Bottom of the lowest band, from local energies, in a body-centred tetragonal lattice with space group I4₁

A particle in the infinite continuum has H = −∇² + V, where

V = −1.5 C₁ + 1.5 C₂
C₁ = cos x cos z − cos y sin z
C₂ = cos(2x + y) cos z + cos(x − 2y) sin z

The coordinates are the phases bᵢ·r of the conventional cell's reciprocal basis, so ∇² = ∂x² + ∂y² + 0.25∂z², with energies in units of ħ²b₁²/2m. Reciprocal vectors G = (h, j, l) have integer entries with h + j + l even, and |G|² = h² + j² + 0.25l². Bound the least energy E₀, which is measured from V's mean.

Bounds are rounded outwards (lower ones down, upper ones up). Percentages come from the printed numbers.

Term by term V ≥ −(1.5×2 + 1.5×2) = −6, and subdividing the cell proves V ≥ v = −3.48. To improve on E₀ ≥ −3.48, write H = (∇ + ∇S)†·(∇ + ∇S) + ε, with S real and periodic. Here ε = V + ∇²S − |∇S|² is the local energy of exp(−S). The first term is nonnegative and annihilates exp(−S), so min ε ≤ E₀ ≤ max ε (Barta).

Build S from C₁ and C₂. Each symmetrized wave C below has −∇²C = tC, so its coefficient in ∇Cᵢ·∇Cⱼ is that in CᵢCⱼ times (tᵢ + tⱼ − t)/2.

wave | t | size at most
C₁ | 1.25 | 2
C₂ | 5.25 | 2
C₃ = sin x sin y | 2 | 1
C₄ = cos x cos y cos 2z | 3 | 1
C₅ = cos x cos y sin 2z | 3 | 1
C₆ = cos 2x + cos 2y | 4 | 2
C₇ = cos 2x cos 2z − cos 2y cos 2z | 5 | 2
C₈ = cos 2x sin 2z − cos 2y sin 2z | 5 | 2
C₉ = sin 2x sin 2y sin 2z | 9 | 1
C₁₀ = cos(3x + y) − cos(x − 3y) | 10 | 2
C₁₁ = cos(3x + y) cos 2z + cos(x − 3y) cos 2z | 11 | 2
C₁₂ = cos(3x − y) sin 2z + cos(x + 3y) sin 2z | 11 | 2
C₁₃ = cos(4x + 2y) + cos(2x − 4y) | 20 | 2
C₁₄ = cos(4x + 2y) cos 2z − cos(2x − 4y) cos 2z | 21 | 2

C₁² = 1/2 − C₅ + (1/4) C₆ + (1/4) C₇, so |∇C₁|² = 5/8 + (1/4) C₅ − (3/16) C₆ − (5/16) C₇
C₁C₂ = −(1/2) C₃ + (1/2) C₄ − (1/4) C₈ + (1/2) C₉ + (1/4) C₁₀ + (1/4) C₁₁, so ∇C₁·∇C₂ = −(9/8) C₃ + (7/8) C₄ − (3/16) C₈ − (5/8) C₉ − (7/16) C₁₀ − (9/16) C₁₁
C₂² = 1/2 + (1/2) C₁₂ + (1/4) C₁₃ + (1/4) C₁₄, so |∇C₂|² = 21/8 − (1/8) C₁₂ − (19/16) C₁₃ − (21/16) C₁₄

For S = s₁C₁ + s₂C₂, ε has mean −0.625 s₁² − 2.625 s₂², and its terms include C₁ times −1.5 − 1.25 s₁ and C₂ times 1.5 − 5.25 s₂.

The coefficients −1.2 and 2/7 would make ∇²S cancel V. Tuned for a term-by-term estimate, S = 0.28 C₂ gives
ε = −0.2058 − 1.5 C₁ + 0.03 C₂ + 0.0098 C₁₂ + 0.0931 C₁₃ + 0.1029 C₁₄.
The waves add up to at most 3.4716 in size, so E₀ ≥ −3.678, which is no better than v.

Tuned for the true minimum, S = −0.5 C₁ + 0.22 C₂ gives
ε = −0.2833 − 0.875 C₁ + 0.345 C₂ − 0.2475 C₃ + 0.1925 C₄ − 0.0625 C₅ + 0.046875 C₆ + 0.078125 C₇ − 0.04125 C₈ − 0.1375 C₉ − 0.09625 C₁₀ − 0.12375 C₁₁ + 0.00605 C₁₂ + 0.057475 C₁₃ + 0.063525 C₁₄.
Subdivision proves −1.500 ≤ ε ≤ 1.38 everywhere.

Since min ε is concave in S, it can be maximized numerically, and then proved by subdivision. The listed waves join S in order of their terms' sizes in the last ε above. The shortfall is measured from the upper end of −0.909 ≤ E₀ ≤ −0.908, which Ritz's method and a Schur complement give in 401 fully symmetric functions (the ground state is positive, so it has that symmetry).

waves in S | rounded coefficients of C₁, C₂ | E₀ ≥ | relative shortfall | time
C₁ and C₂ | −0.50, 0.22 | −1.500 | 65% | 0.1 s
+ C₃, C₁₁ | −0.63, 0.20 | −1.404 | 55% | 0.4 s
+ C₄, C₇, C₁₀ | −0.68, 0.25 | −1.290 | 42% | 0.7 s
+ C₅, C₆, C₈, C₉, C₁₂, C₁₃, C₁₄ | −0.82, 0.22 | −1.091 | 20% | 0.8 s
+ 14 more from the previous row's ε | −0.95, 0.22 | −1.018 | 12% | 1.2 s

Add one wave to C₁ and C₂ and optimize again, for six of the twelve others. C₃ with a rounded coefficient of −0.099 gives E₀ ≥ −1.413 (removing 15% of the shortfall), C₄ with 0.080 gives −1.445 (9.3%), C₇ with 0.017 gives −1.450 (8.4%), C₉ with 0.014 gives −1.468 (5.4%) and C₁₁ with −0.0049 gives −1.437 (11%). C₁₀ removes little or nothing.

Second-order perturbation theory gives −1.5²×(1/2)/1.25 − 1.5²×(1/2)/5.25 ≈ −1.114, which is provably too low, by about 23% of |E₀|.